Error bounds on the valence population of O in triplet OCl⁺

OCl⁺ has a bond of 1.48 Å, with z pointing from O to Cl. Ĥ is the Coulomb Hamiltonian of 12 electrons (12 more are frozen) in 8 orbitals: 5σ² 6σ² 7σ² 2π⁴ 3π² of Hartree–Fock (ROHF) in cc-pVTZ, and the virtual combination closest to the STO-3G space. Its rounded integrals define a finite-basis problem, not the continuum one. Energies are in mEh, with totals counted from E(ROHF) = −533.904 Eh. The spin-averaged Fock levels are 5σ −1867 (68% on O), 6σ −1383 (63% on Cl), 7σ −1052 (58% on O), 2π −963 (73% on Cl), 3π −616 (72% on O) and 8σ −18 (63% on Cl). Percentages are uncertified weights of orbitals on atoms and, below, of vectors in excitations i → a of the ROHF determinant (only the largest are listed).

ψ is the lowest of 96 ³A₂ states (in C₂v), and A is the valence population of O, the number of electrons in its atomic orbitals. Operators are projected on these states. Atomic orbitals are the valence STO-3G functions, projected on the active orbitals and Löwdin-orthogonalized. Enclose ⟨A⟩ in ψ from the means E, a and standard deviations σ, Δ of Ĥ, A in trial states φ: Ritz vectors in the Hartree–Fock determinant's Krylov spaces. A sharp floor under the second level may be used. Bounds are rounded outwards. Widths are taken from the printed bounds; other table entries, intermediate steps and diagnostics use unrounded values.

As an exception, ratios quoted in the text come from the printed numbers. Bounds on sin θ are rounded up, and the worst-case cos θ down.

The one-electron matrix of A has the rounded eigenvalues 0 (×4), 1 (×4). Filling the unrounded ones from either end with 7 up spins and 5 down spins gives A₋ = 4 ≤ A ≤ A₊ = 8. Shell by shell, ROHF gives 2×0.6731 (5σ) + 2×0.3694 (6σ) + 2×0.5823 (7σ) + 4×0.2741 (2π) + 2×0.7259 (3π) ≈ 5.798. The determinant's Δ² = 2×0.446² (2π → 3π) + 2×0.342² (7σ → 8σ) + 2×0.340² (5σ → 8σ) + … ≈ 0.931², and its σ² = 330² is 40% 7σ 2π → 3π 8σ, 14% 7σ² → 8σ² and 13% 5σ 2π → 3π 8σ. The second ³A₂ level (95% 2π → 3π), rounded down, is β = 102. A verified Cholesky factorization of Ĥ − β plus a rank-one term proves that only ψ lies below it (this step needs the whole matrix, and is not timed below).

Write ψ = φ cos θ + χ sin θ, with χ ⊥ φ. Any admixture of levels above β adds to the spread of φ's energy, so (Temple, Eckart) tan θ ≤ σ/(β − E), which for Krylov 2 is 129.2/(102 + 62.1): at worst, sin θ = 0.6187 and cos θ = 0.7856. If B ⪰ 0 has mean b in φ, Cauchy–Schwarz gives ⟨B⟩ ≥ ⟨ψ|B|φ⟩²/b ≥ (b cos θ − Δ sin θ)²/b for a positive bracket (Weinhold). Here a = 5.801 and Δ = 0.7580. For B = A − 4 the bracket is 1.801×0.7856 − 0.7580×0.6187 = 0.946, so ⟨A⟩ ≥ 4 + 0.946²/1.801 ≈ 4.49. For B = 8 − A the bracket is 2.199×0.7856 − 0.7580×0.6187 = 1.259, so ⟨A⟩ ≤ 8 − 1.259²/2.199 ≈ 7.28.

The same steps for each trial state, with the milliseconds taken to find it, give:
φ | dimension | ms | E | σ | a | Δ | sin θ ≤ | lower | upper
ROHF | 1 | <0.1 | 0.0 | 330 | 5.798 | 0.931 | 0.956 | A₋ | A₊
Krylov 2 | 2 | 0.3 | −62.1 | 129 | 5.801 | 0.758 | 0.619 | 4.49 | 7.28
Krylov 4 | 4 | 0.5 | −74.3 | 45.4 | 5.820 | 0.734 | 0.250 | 5.37 | 6.30
Krylov 6 | 6 | 0.7 | −76.8 | 21.6 | 5.861 | 0.739 | 0.120 | 5.66 | 6.07
Krylov 8 | 8 | 1 | −77.2 | 5.15 | 5.872 | 0.741 | 0.0288 | 5.828 | 5.917
Krylov 12 | 12 | 1 | −77.2 | 0.271 | 5.8754 | 0.741 | 0.00152 | 5.8731 | 5.8777
Krylov 16 | 16 | 2 | −77.2 | 0.00744 | 5.87527 | 0.742 | 4.16×10⁻⁵ | 5.87521 | 5.87534

The ROHF value, 5.797747, is first excluded by Krylov 8, and Krylov 16 proves that correlation in this space raises ⟨A⟩ by 0.07746 to 0.07760. The net charge on O, 6 − ⟨A⟩, lies in [0.12466, 0.12479]. The width at Krylov 16 is 0.17% of 0.0776, the distance from ROHF's 5.7977 to the uncertified true 5.8753.

Diagonalization (uncertified) gives E₀ = −77.24 and ⟨A⟩ = 5.875276, and locates the slack. For some of the trial states, the table compares the bound on sin θ that an exact E₀ would allow with the true value, and then shows what the error χ is made of and how much it changes ⟨A⟩:
φ | E − E₀ | Eckart's √((E − E₀)/(β − E₀)) | true sin θ | χ | unsigned cosine of χ and (A − a)φ | linear term, sin 2θ ⟨χ, Aφ⟩ | ⟨A⟩ − a
Krylov 2 | 15 | 0.30 | 0.17 | 61% singles | 0.31 | 0.080 | 0.074
Krylov 4 | 3.0 | 0.13 | 0.093 | 88% singles | 0.41 | 0.055 | 0.056
Krylov 6 | 0.39 | 0.047 | 0.026 | 77% singles | 0.37 | 0.014 | 0.014
Krylov 8 | 0.030 | 0.013 | 0.0072 | 56% doubles | 0.27 | 0.0028 | 0.0029
Krylov 12 | 4.8×10⁻⁵ | 0.00052 | 0.00022 | 50% doubles | 0.33 | −0.00011 | −0.00011

At Krylov 4, the bound on sin θ is 2.7 times the truth: it allows for an error only 179 above E₀, while the root-mean-square excitation is 490.

With Krylov 16's sin θ ≤ 4.16×10⁻⁵, other observables are bounded too:
observable | range | ROHF | a | Δ | lower | upper
dipole moment μ_z, Σqz over all charges q, about the centre of nuclear charge (in D) | [−16.2, 19.7] | 0.5229 | 1.06837 | 4.89 | 1.06796 | 1.06878
number of promoted electrons, the total occupation of the orbitals that ROHF leaves empty | [0, 2] | 0 | 0.053561 | 0.262 | 0.053539 | 0.053584

Varying O–Cl, with new orbitals, Krylov 16 gives:
O–Cl | β − E | σ | sin θ ≤ | range | a | Δ | lower | upper
1.30 Å | 253 | 0.00312 | 1.24×10⁻⁵ | [4, 8] | 6.208372 | 0.806 | 6.208352 | 6.208393
1.48 Å | 179 | 0.00744 | 4.16×10⁻⁵ | [4, 8] | 5.87527 | 0.742 | 5.87521 | 5.87534
1.70 Å | 127 | 0.0292 | 0.000230 | [4, 8] | 5.64621 | 0.659 | 5.64590 | 5.64652
2.00 Å | 70 | 0.321 | 0.00458 | [4, 8] | 5.569 | 0.571 | 5.563 | 5.574
2.40 Å | 24 | 3.92 | 0.164 | [4, 8] | 5.64 | 0.502 | 5.43 | 5.86

So ⟨A⟩ falls at each step up to 2.00 Å.